Spin conditions in density-matrix bounds: HNS⁺ with N–S at 1.8 Å, (7e, 6o)

The model geometry is Cs, with these bond lengths in Å: N–S 1.47; N–H 1.04. Angle: H–N–S 137°. From there N–S is set to 1.8 Å, the pieces moving rigidly. H is the Coulomb Hamiltonian of 7 electrons in the 6 natural orbitals of a ²A′ CASSCF/cc-pVDZ solution, with 8 inner orbitals (7 a′, 1 a″) kept full. This finite model is defined by its integrals in double precision, and its lower bounds say nothing about the continuum.

Orbitals (Cs labels; main atomic weights):
1 (a′): σ(N–S); N 2p 41%, S 3p 32%
2 (a′): in-plane π(N–S); S 3p 52%, N 2p 46%
3 (a″): π(N–S); S 3p 52%, N 2p 47%
4 (a′): in-plane π*(N–S); S 3p 57%, N 2p 36%
5 (a″): π*(N–S); N 2p 53%, S 3p 46%
6 (a′): σ*(N–S); S 3p 52%, N 2p 31%

The determinant Φ with occupations |222100⟩ and unpaired spins up lies at −452.0692 hartree. E is H's lowest doublet eigenvalue, in millihartree (mEh) from there, and −E will be called the correlation energy. How much does each way of imposing the spin tighten the lower bound, and can the bounds order the doublet and the quartet of this H?

Energy bounds are rounded outwards (lower ones down, upper ones up). The gaps and percentages that follow come from the printed numbers.

⟨H⟩ is linear in the one- and two-electron density matrices (the moments), so its minimum under conditions that every state obeys is a lower bound, here certified in interval arithmetic. The minimizing moments are called the optimum. With annihilators a, occupations n = a†a and their total N, ⟨B†B⟩ ≥ 0 for any linear combination B of monomials aa (D), a†a† (Q) or a†a (G). For aaa (T1) or a†aa (T2), the three-electron terms cancel in ⟨B†B + BB†⟩ ≥ 0. T2′ is ⟨B†B + CC†⟩ ≥ 0, where C is of type a†aa and B adds single annihilators to it.

Full CI (108 ²A′ functions) gives a state Ψ with the leading weights |222100⟩ 0.840, |220120⟩ 0.067, |211210⟩ 0.026, |121210⟩ 0.010, |211111⟩ 0.010, |121111⟩ 0.0074 and occupations 1.958, 1.919, 1.788, 1.052, 0.217, 0.067. Ψ proves E ≤ −153.247 and is numerically exact, so a lower bound's gap to that is its own slack. The lowest quartet (⁴A′, led by |221110⟩ 0.939, |111211⟩ 0.012) is at most −83.024 and the lowest sextet (⁶A′, led by |211111⟩ 0.906, |121111⟩ 0.092) is at most 124.7.

With only ⟨X(N − 7)⟩ = 0, for X = 1 or a†a, every spin is admitted. ⟨X(S_z − 1/2)⟩ = 0 admits every S ≥ 1/2. ⟨S²⟩ = 3/4 can also be put on spin-averaged moments. One can also fix ⟨S²⟩ together with any S_z of the doublet. In the top component, S_z = 1/2, which is Ψ's and has 4 ↑ and 3 ↓ electrons, ⟨S₋S₊⟩ = 3/4 − 1/2×3/2 = 0, so ⟨XS₊⟩ = 0 as well.

Lower bounds on E, with gaps over the correlation energy:
imposed | moments | DQG | DQG+T1 | DQG+T1+T2′ | seconds | ⟨S²⟩ at DQG
no spin | 204 | −172.86 (13%) | −166.04 (8.3%) | −157.13 (2.5%) | 0.08/0.1/0.7 | 1.02
S², averaged | 204 | −171.30 (12%) | −166.01 (8.3%) | −157.03 (2.5%) | 0.06/0.1/0.7 | 0.75
S_z = 1/2 alone | 500 | −165.68 (8.1%) | −161.03 (5.1%) | −155.127 (1.2%) | 0.3/0.5/2.8 | 0.85
S², S_z = 1/2, S₊ | 500 | −164.86 (7.6%) | −160.71 (4.9%) | −154.878 (1.1%) | 0.3/0.6/3.1 | 0.75

The top component closes 36% of the averaged DQG gap.

With S_z = 1/2 alone, the DQG optimum breaks ⟨XS₊⟩ = 0 for X = a†₄↓a₄↑.
term of XS₊ | Ψ | that optimum
a†₁↑a†₄↓a₄↑a₁↓ | −0.001 | −0.001
a†₂↑a†₄↓a₄↑a₂↓ | −0.001 | 0.003
a†₃↑a†₄↓a₄↑a₃↓ | 0.001 | 0.009
n₄↓ − n₄↑n₄↓ | 0.003 | 0.027
a†₄↓a†₅↑a₅↓a₄↑ | −0.001 | 0.012
a†₄↓a†₆↑a₆↓a₄↑ | −0.002 | −0.005
sum | −0.001 (0 before rounding) | 0.045

Even in the top component, the DQG optimum violates T1, for example on orbitals 3 [π(N–S)] and 5 [π*(N–S)]. For B = a₅↓a₅↑a₃↓ (braces are anticommutators), {B†, B} = n₃↓n₅↑n₅↓ + (1−n₃↓)(1−n₅↑)(1−n₅↓) = 1 − n₃↓ − n₅↑ − n₅↓ + n₃↓n₅↑ + n₃↓n₅↓ + n₅↑n₅↓ has the mean 0.003 in Ψ, but −0.004 in that optimum. Alone, this inequality gains next to nothing.

There too, the DQG optimum violates T2, for example on orbitals 2 [in-plane π(N–S)], 3 [π(N–S)], 5 [π*(N–S)] and 6 [σ*(N–S)]. Take B₁ = a†₂↓a₆↑a₃↑ and B₂ = a†₆↓a₆↑a₅↑.
rounded mean of | Ψ | DQG
{B₁†, B₁} = (1−n₂↓)n₃↑n₆↑ + n₂↓(1−n₃↑)(1−n₆↑) = n₂↓ − n₂↓n₃↑ − n₂↓n₆↑ + n₃↑n₆↑ | 0.0903 | 0.1044
{B₂†, B₂} = n₅↑n₆↑(1−n₆↓) + (1−n₅↑)(1−n₆↑)n₆↓ | 0.0108 | 0.0012
{B₁†, B₂} = [n₆↑ + (1−n₆↑)]a†₃↑a†₆↓a₅↑a₂↓ = a†₃↑a†₆↓a₅↑a₂↓ | 0.0165 | 0.0235
In the last column the cross term's size exceeds the Cauchy–Schwarz limit √(0.1044×0.0012) = 0.0112. For B = B₁ − 3B₂, ⟨B†B + BB†⟩ = 0.1044 + 9×0.0012 − 6×0.0235 = −0.0258, against 0.0885 in Ψ. Alone, this 2×2 block gives E ≥ −164.84, closing 0.2% of the gap.

With averaged moments, the DQG optimum violates T1, for example on orbitals 3 [π(N–S)], 4 [in-plane π*(N–S)] and 5 [π*(N–S)]. Take B₁ = a₄↓a₄↑a₃↑ and B₂ = a₅↓a₅↑a₃↑.
rounded mean of | averaged Ψ | DQG
{B₁†, B₁} = n₃↑n₄↑n₄↓ + (1−n₃↑)(1−n₄↑)(1−n₄↓) = 1 − n₃↑ − n₄↑ − n₄↓ + n₃↑n₄↑ + n₃↑n₄↓ + n₄↑n₄↓ | 0.030 | 0.029
{B₂†, B₂} = n₃↑n₅↑n₅↓ + (1−n₃↑)(1−n₅↑)(1−n₅↓) | 0.003 | −0.005
{B₁†, B₂} = [n₃↑ + (1−n₃↑)]a†₄↑a†₄↓a₅↓a₅↑ = a†₄↑a†₄↓a₅↓a₅↑ | 0.000 | −0.027
The last column's −0.005 for B₂ is already impossible, and the cross term makes it worse. For B = B₁ + B₂, ⟨B†B + BB†⟩ = 0.029 − 0.005 − 2×0.027 = −0.030, against 0.033 in the averaged Ψ.

The quartet is bounded with averaged moments and ⟨S²⟩ = 15/4. With the top component's bounds and the two trial energies, that encloses its height above the doublet.
conditions | quartet ≥ | at least | at most
DQG | −107.6 | −107.6 − (−153.247) = 45.647 | −83.024 − (−164.86) = 81.836
DQG+T1 | −93.88 | −93.88 − (−153.247) = 59.367 | −83.024 − (−160.71) = 77.686
DQG+T1+T2′ | −88.20 | −88.20 − (−153.247) = 65.047 | −83.024 − (−154.878) = 71.854
DQG proves that the doublet is the lower of the two in these orbitals, and the last rung pins the splitting to a width of 6.807, or 9.7% of the trial energies' difference.